Consistent marginals for the spin-1 Ising sawtooth chain with a field along z and biquadratic exchange

Each cell n ∈ ℤ has spins aₙ and bₙ of length 1 (ħ = 1), and

H = Σₙ [aˣₙbˣₙ + bˣₙaˣₙ₊₁ + 2 aˣₙaˣₙ₊₁ − 2 (aᶻₙ + bᶻₙ) + 0.5 [(aₙ·bₙ)² + (bₙ·aₙ₊₁)²]].

Bound the ground-state energy per cell, e, by requiring a cluster's density matrix to look translation invariant.

Gaps and percentages come from the printed, rounded numbers, unless stated otherwise.

On the consecutive sites a₁, b₁, a₂, b₂ (written a₁…b₂), sharing each term equally among its copies gives

K = (1/2) [aˣ₁bˣ₁ + aˣ₂bˣ₂ + (b₁·a₂)²] + bˣ₁aˣ₂ + 2 aˣ₁aˣ₂ − aᶻ₁ − aᶻ₂ − bᶻ₁ − bᶻ₂ + (1/4) [(a₁·b₁)² + (a₂·b₂)²],

whose translates add up to H. The sectors of K begin at −3.69054 for even parity of the number of steps down from all spins up and −3.532 for odd. So e ≥ −3.6906 (bounds are verified and rounded outwards). Averaged over translations, the true state has the same reduced density matrix (marginal) on a₁b₁ and a₂b₂, and minimizing ⟨K⟩ under that condition raises the bound to −3.5952. To see what matters, each row below requires one more operator to have the same mean on all its copies in the cluster. Each was picked for its gain and simplicity, from up to 13 tried at that step.

operator | copies' means in the previous optimal density matrix | e ≥ | part of the full gain so far | lost if only this row is dropped (from unrounded values)
aˣₙbˣₙ | 0.16, −0.23 | −3.6121 | 82% | 92%
aʸₙbʸₙ | 0.079, 0.007 | −3.5991 | 96% | 15%
(aˣₙ)² | 0.771, 0.745 | −3.5974 | 98% | 1%
aᶻₙ(bᶻₙ)² | 0.708, 0.706 | −3.5964 | 99% | 1%

The multipliers of these conditions add terms that cancel between translates. Rounded, they give the certificate

K′ = aˣ₁bˣ₁ + bˣ₁aˣ₂ + 2 aˣ₁aˣ₂ − aᶻ₁ − aᶻ₂ − bᶻ₁ − bᶻ₂ + 0.25 (a₁·b₁)² + 0.25 (a₂·b₂)² + 0.5 (b₁·a₂)² + 0.5 aʸ₁bʸ₁ − 0.5 aʸ₂bʸ₂ + 0.5 (aˣ₁)² − 0.5 (aˣ₂)² + 0.5 aᶻ₁(bᶻ₁)² − 0.5 aᶻ₂(bᶻ₂)².

The sectors of K′ begin at −3.60091 for even parity and −3.587 for odd. So e ≥ −3.6010. The last row's −3.5964 uses the multipliers before rounding, and the full −3.5952 uses all the conditions, in separate certificates.

Matrix-product states of bond dimension χ give e ≤ −3.484 (χ = 2), −3.485 (χ = 4) and −3.486 (χ = 8 to 32). The best product state found has −3.4538, so the correlation energy is about 0.0322. The table's three lower bounds impose no condition, equal means for the terms of H, and equal marginals. The gap from the third to −3.486 is given relative to the correlation energy.

best cluster tried of each length | states | no condition | terms of H | marginals | gap | time
a₁b₁a₂ | 27 | −3.604 | −3.604 | −3.604 | 366% | 0.3 s
a₁…b₂ | 81 | −3.6906 | −3.604 | −3.5952 | 339% | 0.05 s
a₁…a₃ | 243 | −3.563 | −3.529 | −3.525 | 121% | 0.4 s

Hence −3.525 ≤ e ≤ −3.486. The lower bound comes from the marginals on a₁…a₃, by a separate certificate that is not printed. On a₁…a₃, operators outside H close 9% of the gap left at −3.529.

uncertified mean (a selection) | optimum on 4 spins | on 5 | trial state
aˣₙbˣₙ | −0.020 | −0.025 | −0.021
bˣₙaˣₙ₊₁ | −0.020 | −0.025 | −0.021
aˣₙaˣₙ₊₁ | −0.587 | −0.595 | −0.649
aᶻₙ | 0.710 | 0.664 | 0.595
bᶻₙ | 0.996 | 0.994 | 0.995
(aₙ·bₙ)² | 1.029 | 1.032 | 1.035
(bₙ·aₙ₊₁)² | 1.029 | 1.032 | 1.035
aʸₙbʸₙ | 0.043 | 0.048 | 0.040

The optimum has entropy under 0.01 bits on a₁…b₂ but 0.81 on a₁b₁, a drop that no translation-invariant state can have. On a₁…a₃ the drop is 0.89 bits.

With coefficient g on O = (aₙ·bₙ)² + (bₙ·aₙ₊₁)², equal marginals within a₁…a₃ and freshly optimized trial states with χ ≤ 16 give:

g | e ≥ | e ≤ | product state | gap | ⟨O⟩ at the optimum | in the trial state
0.25 | −4.044 | −4.006 | −3.973 | 115% | 2.091 | 2.096
0.5 | −3.525 | −3.486 | −3.4538 | 121% | 2.064 | 2.069
0.75 | −3.011 | −2.971 | −2.939 | 125% | 2.047 | 2.052
1 | −2.501 | −2.459 | −2.427 | 131% | 2.036 | 2.041
1.5 | −1.486 | −1.443 | −1.411 | 134% | 2.024 | 2.027